Envelope bounds from Coulomb and oscillator tangents

(a) A particle in three dimensions has H = −∇² + V with V = r² + 8 ln(r² + 1) (ħ²/2m = 1). E(n, ℓ) is the level with n radial nodes and angular momentum ℓ. Enclose E(0, 1), E(1, 0) and E(2, 1).
(b) As in (a), with V = r² + 8 ln(r² + 2).
(c) As in (a), with V = r² + 8 ln(r² + 4).

Bounds are rounded outwards (lower ones down, upper ones up). Percentage gaps come from the rounded numbers as printed.

(a) Here V′ = 2r + 16r/(r² + 1), and
  (r²V′)′ = 16r²(r² + 3)/(r² + 1)² + 6r² ≥ 0
  (V′/r)′ = −32r/(r² + 1)² ≤ 0
So V is convex in −1/r and concave in r². It lies above each tangent A − Z/r, with levels A − Z²/(2n + 2ℓ + 2)², and below each tangent B + ω²r², with levels B + ω(4n + 2ℓ + 3).

E(0, 1). The best Coulomb contact solves r³V′ = 8, near r = 0.933. At r = 9/10, Z = r²V′ = 715149/90500 and A = V + rV′ = 173583/18100 + 8 ln(181/100), so E ≥ 173583/18100 + 8 ln(181/100) − (715149/362000)² > 10.4. For the oscillator r³V′ = 25/2 near 1.07. At r = 1, ω² = V′/(2r) = 5 and B = V − rV′/2 = 8 ln 2 − 4, so E ≤ 8 ln 2 − 4 + 5√5 < 12.8.

E(1, 0). The best Coulomb contact solves r³V′ = 8, near r = 0.933. At r = 1, Z = r²V′ = 10 and A = V + rV′ = 11 + 8 ln 2, so E ≥ 11 + 8 ln 2 − (5/2)² = 19/4 + 8 ln 2 > 10.2. For the oscillator r³V′ = 49/2 near 1.33. At r = 4/3, ω² = V′/(2r) = 97/25 and B = V − rV′/2 = 8 ln(25/9) − 128/25, so E ≤ 8 ln(25/9) − 128/25 + 7√(97/25) < 16.9.

E(2, 1). The best Coulomb contact solves r³V′ = 32, near r = 1.46. At r = 3/2, Z = r²V′ = 1215/52 and A = V + rV′ = 927/52 + 8 ln(13/4), so E ≥ 927/52 + 8 ln(13/4) − (1215/416)² > 18.7. For the oscillator r³V′ = 169/2 near 2.01. At r = 2, ω² = V′/(2r) = 13/5 and B = V − rV′/2 = 8 ln 5 − 32/5, so E ≤ 8 ln 5 − 32/5 + 13√(13/5) < 27.5.

The bounds, and their gap as a share of the state's kinetic energy, are
level | lower | upper | numerical (uncertified) | kinetic energy (uncertified) | gap
E(0, 1) | 10.4 | 12.8 | 12.27 | 5.17 | 46%
E(1, 0) | 10.2 | 16.9 | 15.86 | 6.36 | 105%
E(2, 1) | 18.7 | 27.5 | 25.81 | 9.85 | 89%

(b) Here V′ = 2r + 16r/(r² + 2), and
  (r²V′)′ = 16r²(r² + 6)/(r² + 2)² + 6r² ≥ 0
  (V′/r)′ = −32r/(r² + 2)² ≤ 0
So V is convex in −1/r and concave in r².

E(0, 1). The best Coulomb contact solves r³V′ = 8, near r = 1.03. At r = 1, Z = r²V′ = 22/3 and A = V + rV′ = 25/3 + 8 ln 3, so E ≥ 25/3 + 8 ln 3 − (11/6)² = 179/36 + 8 ln 3 > 13.76. For the oscillator r³V′ = 25/2 near 1.17. At r = 5/4, ω² = V′/(2r) = 185/57 and B = V − rV′/2 = 8 ln(57/16) − 200/57, so E ≤ 8 ln(57/16) − 200/57 + 5√(185/57) < 15.67.

E(1, 0). The best Coulomb contact solves r³V′ = 8, near r = 1.03. At r = 1, Z = r²V′ = 22/3 and A = V + rV′ = 25/3 + 8 ln 3, so E ≥ 25/3 + 8 ln 3 − (11/6)² = 179/36 + 8 ln 3 > 13.76. For the oscillator r³V′ = 49/2 near 1.42. At r = 3/2, ω² = V′/(2r) = 49/17 and B = V − rV′/2 = 8 ln(17/4) − 72/17, so E ≤ 8 ln(17/4) − 72/17 + 7√(49/17) < 19.23.

E(2, 1). The best Coulomb contact solves r³V′ = 32, near r = 1.54. At r = 3/2, Z = r²V′ = 1323/68 and A = V + rV′ = 1035/68 + 8 ln(17/4), so E ≥ 1035/68 + 8 ln(17/4) − (1323/544)² > 20.88. For the oscillator r³V′ = 169/2 near 2.08. At r = 2, ω² = V′/(2r) = 7/3 and B = V − rV′/2 = 8 ln 6 − 16/3, so E ≤ 8 ln 6 − 16/3 + 13√(7/3) < 28.86.

The bounds, and their gap as a share of the state's kinetic energy, are
level | lower | upper | numerical (uncertified) | kinetic energy (uncertified) | gap
E(0, 1) | 13.76 | 15.67 | 15.403 | 4.43 | 43%
E(1, 0) | 13.76 | 19.23 | 18.644 | 5.68 | 96%
E(2, 1) | 20.88 | 28.86 | 27.771 | 9.27 | 86%

(c) Here V′ = 2r + 16r/(r² + 4), and
  (r²V′)′ = 16r²(r² + 12)/(r² + 4)² + 6r² ≥ 0
  (V′/r)′ = −32r/(r² + 4)² ≤ 0
So V is convex in −1/r and concave in r².

E(0, 1). The best Coulomb contact solves r³V′ = 8, near r = 1.12. At r = 7/6, Z = r²V′ = 164983/20844 and A = V + rV′ = 18865/2316 + 8 ln(193/36), so E ≥ 18865/2316 + 8 ln(193/36) − (164983/83376)² > 17.66. For the oscillator r³V′ = 25/2 near 1.27. At r = 4/3, ω² = V′/(2r) = 31/13 and B = V − rV′/2 = 8 ln(52/9) − 32/13, so E ≤ 8 ln(52/9) − 32/13 + 5√(31/13) < 19.30.

E(1, 0). The best Coulomb contact solves r³V′ = 8, near r = 1.12. At r = 6/5, Z = r²V′ = 18144/2125 and A = V + rV′ = 3636/425 + 8 ln(136/25), so E ≥ 3636/425 + 8 ln(136/25) − (4536/2125)² > 17.54. For the oscillator r³V′ = 49/2 near 1.53. At r = 3/2, ω² = V′/(2r) = 57/25 and B = V − rV′/2 = 8 ln(25/4) − 72/25, so E ≤ 8 ln(25/4) − 72/25 + 7√(57/25) < 22.36.

E(2, 1). The best Coulomb contact solves r³V′ = 32, near r = 1.64. At r = 3/2, Z = r²V′ = 1539/100 and A = V + rV′ = 1251/100 + 8 ln(25/4), so E ≥ 1251/100 + 8 ln(25/4) − (1539/800)² > 23.46. For the oscillator r³V′ = 169/2 near 2.17. At r = 2, ω² = V′/(2r) = 2 and B = V − rV′/2 = 8 ln 8 − 4, so E ≤ 8 ln 8 − 4 + 13√2 < 31.03.

The bounds, and their gap as a share of the state's kinetic energy, are
level | lower | upper | numerical (uncertified) | kinetic energy (uncertified) | gap
E(0, 1) | 17.66 | 19.30 | 19.165 | 3.80 | 43%
E(1, 0) | 17.54 | 22.36 | 22.057 | 5.05 | 95%
E(2, 1) | 23.46 | 31.03 | 30.371 | 8.64 | 88%